Bounding H² instead of H: seven Pauli strings on five qubits

Each site has a spin ½ with Pauli matrices X, Y, Z, and a string is a product of these. Enclose the lowest eigenvalue E₀ of
  (a) H = 2Y₁Z₄ − 2X₃Y₄ + 3Z₄X₅ − Z₁X₂Z₄ − X₁Y₃Z₄ − 2Z₁X₄Y₅ − 2Y₃Z₄X₅
  (b) H = −2Y₁Z₄ + 2X₃Y₄ − 2Z₄X₅ + 2Z₁X₂Z₄ + 2X₁Y₃Z₄ + 3Z₁X₄Y₅ + 2Y₃Z₄X₅

Bounds are rounded outwards (lower ones down, upper ones up). Percentages come from the rounded numbers as printed.

(a) A sum Σ aP of mutually anticommuting strings squares to Σ a², so it is at least −√(Σ a²). Splitting the terms into such groups,
  2Y₁Z₄ − Z₁X₂Z₄ − X₁Y₃Z₄ ≥ −√(4 + 1 + 1) = −√6
  −2X₃Y₄ + 3Z₄X₅ ≥ −√(4 + 9) = −√13
  −2Y₃Z₄X₅ − 2Z₁X₄Y₅ ≥ −4 (term by term)
and E₀ ≥ −4 − √6 − √13 ≥ −10.0551.

In H², only commuting pairs leave cross terms:
  2(2Y₁Z₄)(3Z₄X₅) = 12Y₁X₅
  2(2Y₁Z₄)(−2Z₁X₄Y₅) = 8X₁Y₄Y₅
  2(2Y₁Z₄)(−2Y₃Z₄X₅) = −8Y₁Y₃X₅
  2(−2X₃Y₄)(−X₁Y₃Z₄) = −4X₁Z₃X₄
  2(−2X₃Y₄)(−2Y₃Z₄X₅) = −8Z₃X₄X₅
  2(3Z₄X₅)(−Z₁X₂Z₄) = −6Z₁X₂X₅
  2(3Z₄X₅)(−X₁Y₃Z₄) = −6X₁Y₃X₅
  2(3Z₄X₅)(−2Z₁X₄Y₅) = 12Z₁Y₄Z₅
  2(3Z₄X₅)(−2Y₃Z₄X₅) = −12Y₃
  2(−Z₁X₂Z₄)(−2Y₃Z₄X₅) = 4Z₁X₂Y₃X₅
  2(−X₁Y₃Z₄)(−2Z₁X₄Y₅) = 4Y₁Y₃Y₄Y₅
  2(−X₁Y₃Z₄)(−2Y₃Z₄X₅) = 4X₁X₅
  2(−2Z₁X₄Y₅)(−2Y₃Z₄X₅) = −8Z₁Y₃Y₄Z₅
So H² = 27 + 12Y₁X₅ + 8X₁Y₄Y₅ − 8Y₁Y₃X₅ − 4X₁Z₃X₄ − 8Z₃X₄X₅ − 6Z₁X₂X₅ − 6X₁Y₃X₅ + 12Z₁Y₄Z₅ − 12Y₃ + 4Z₁X₂Y₃X₅ + 4Y₁Y₃Y₄Y₅ + 4X₁X₅ − 8Z₁Y₃Y₄Z₅.

Grouping again,
  −12Y₃ − 8Z₃X₄X₅ ≤ √(144 + 64) = 4√13
  −4X₁Z₃X₄ + 12Y₁X₅ − 6Z₁X₂X₅ − 6X₁Y₃X₅ ≤ √(16 + 144 + 36 + 36) = 2√58
  4X₁X₅ − 8Y₁Y₃X₅ ≤ √(16 + 64) = 4√5
  4Z₁X₂Y₃X₅ + 12Z₁Y₄Z₅ ≤ √(16 + 144) = 4√10
  8X₁Y₄Y₅ + 4Y₁Y₃Y₄Y₅ ≤ √(64 + 16) = 4√5
  −8Z₁Y₃Y₄Z₅ ≤ 8
Thus H² ≤ 35 + 8√5 + 4√10 + 4√13 + 2√58 and E₀ ≥ −9.7567.

For an upper bound, start from the uniform mixture with X₁Y₃Z₄ = Y₃Z₄X₅ = Z₁X₄Y₅ = 1, Z₄X₅ = −1. With c = cos θ and s = sin θ, U = exp(iθG/2) has U†PU = cP + i·sPG if P anticommutes with G. Apply U in turn for
  G = Z₁Y₃, c₁ = 3/5, s₁ = 4/5
  G = X₃X₄X₅, c₂ = 24/25, s₂ = −7/25
  G = X₂Y₄Y₅, c₃ = 40/41, s₃ = 9/41
Only products of the fixed strings have nonzero means in the starting state, so ⟨Y₁Z₄⟩ = −s₁c₂c₃ = −768/1025, ⟨X₃Y₄⟩ = −s₂ = 7/25, ⟨Z₄X₅⟩ = −c₂ = −24/25, ⟨Z₁X₂Z₄⟩ = c₂s₃ = 216/1025, ⟨X₁Y₃Z₄⟩ = c₁c₃ = 24/41, ⟨Z₁X₄Y₅⟩ = c₂c₃ = 192/205, ⟨Y₃Z₄X₅⟩ = 1. This gives ⟨H⟩ = 2·(−768/1025) − 2·(7/25) + 3·(−24/25) − 216/1025 − 24/41 − 2·(192/205) − 2 = −9848/1025 ≤ −9.6078.

Hence −9.7567 ≤ E₀ ≤ −9.6078, a gap of 1.5% of the trial energy's depth below the spectrum's mean (at 0). Numerically (uncertified) E₀ ≈ −9.6423, so the lower bound has 77% of the slack.

(b) Grouping the terms,
  −2Y₁Z₄ + 2X₁Y₃Z₄ ≥ −√(4 + 4) = −2√2
  2Z₁X₂Z₄ + 2X₃Y₄ + 3Z₁X₄Y₅ ≥ −√(4 + 4 + 9) = −√17
  −2Z₄X₅ + 2Y₃Z₄X₅ ≥ −4 (term by term)
and E₀ ≥ −4 − 2√2 − √17 ≥ −10.9516.

The cross terms are
  2(−2Y₁Z₄)(−2Z₄X₅) = 8Y₁X₅
  2(−2Y₁Z₄)(3Z₁X₄Y₅) = 12X₁Y₄Y₅
  2(−2Y₁Z₄)(2Y₃Z₄X₅) = −8Y₁Y₃X₅
  2(2X₃Y₄)(2X₁Y₃Z₄) = −8X₁Z₃X₄
  2(2X₃Y₄)(2Y₃Z₄X₅) = −8Z₃X₄X₅
  2(−2Z₄X₅)(2Z₁X₂Z₄) = −8Z₁X₂X₅
  2(−2Z₄X₅)(2X₁Y₃Z₄) = −8X₁Y₃X₅
  2(−2Z₄X₅)(3Z₁X₄Y₅) = 12Z₁Y₄Z₅
  2(−2Z₄X₅)(2Y₃Z₄X₅) = −8Y₃
  2(2Z₁X₂Z₄)(2Y₃Z₄X₅) = 8Z₁X₂Y₃X₅
  2(2X₁Y₃Z₄)(3Z₁X₄Y₅) = 12Y₁Y₃Y₄Y₅
  2(2X₁Y₃Z₄)(2Y₃Z₄X₅) = 8X₁X₅
  2(3Z₁X₄Y₅)(2Y₃Z₄X₅) = −12Z₁Y₃Y₄Z₅
So H² = 33 + 8Y₁X₅ + 12X₁Y₄Y₅ − 8Y₁Y₃X₅ − 8X₁Z₃X₄ − 8Z₃X₄X₅ − 8Z₁X₂X₅ − 8X₁Y₃X₅ + 12Z₁Y₄Z₅ − 8Y₃ + 8Z₁X₂Y₃X₅ + 12Y₁Y₃Y₄Y₅ + 8X₁X₅ − 12Z₁Y₃Y₄Z₅.

Grouping again,
  −8X₁Z₃X₄ + 12X₁Y₄Y₅ + 12Y₁Y₃Y₄Y₅ ≤ √(64 + 144 + 144) = 4√22
  8X₁X₅ + 8Y₁X₅ ≤ √(64 + 64) = 8√2
  −8Z₁X₂X₅ + 12Z₁Y₄Z₅ ≤ √(64 + 144) = 4√13
  −8X₁Y₃X₅ − 8Y₁Y₃X₅ ≤ √(64 + 64) = 8√2
  8Z₁X₂Y₃X₅ − 8Z₃X₄X₅ − 12Z₁Y₃Y₄Z₅ ≤ √(64 + 64 + 144) = 4√17
  −8Y₃ ≤ 8
Thus H² ≤ 41 + 16√2 + 4√13 + 4√17 + 4√22 and E₀ ≥ −10.6445.

For an upper bound, start from the uniform mixture with X₁Y₃Z₄ = Y₃Z₄X₅ = Z₁X₄Y₅ = −1, Z₄X₅ = 1. Apply U in turn for
  G = Z₁Y₃, c₁ = 21/29, s₁ = 20/29
  G = X₂Y₄Y₅, c₂ = 24/25, s₂ = 7/25
  G = X₃X₄X₅, c₃ = 24/25, s₃ = −7/25
Then ⟨Y₁Z₄⟩ = s₁c₂c₃ = 2304/3625, ⟨X₃Y₄⟩ = s₃ = −7/25, ⟨Z₄X₅⟩ = c₃ = 24/25, ⟨Z₁X₂Z₄⟩ = −s₂c₃ = −168/625, ⟨X₁Y₃Z₄⟩ = −c₁c₂ = −504/725, ⟨Z₁X₄Y₅⟩ = −c₂c₃ = −576/625, ⟨Y₃Z₄X₅⟩ = −1. This gives ⟨H⟩ = −2·(2304/3625) + 2·(−7/25) − 2·(24/25) + 2·(−168/625) + 2·(−504/725) + 3·(−576/625) + 2·(−1) ≤ −10.4439.

Hence −10.6445 ≤ E₀ ≤ −10.4439, a gap of 1.9% of the trial energy's depth below the spectrum's mean (at 0). Numerically E₀ ≈ −10.4662, so the lower bound has 89% of the slack.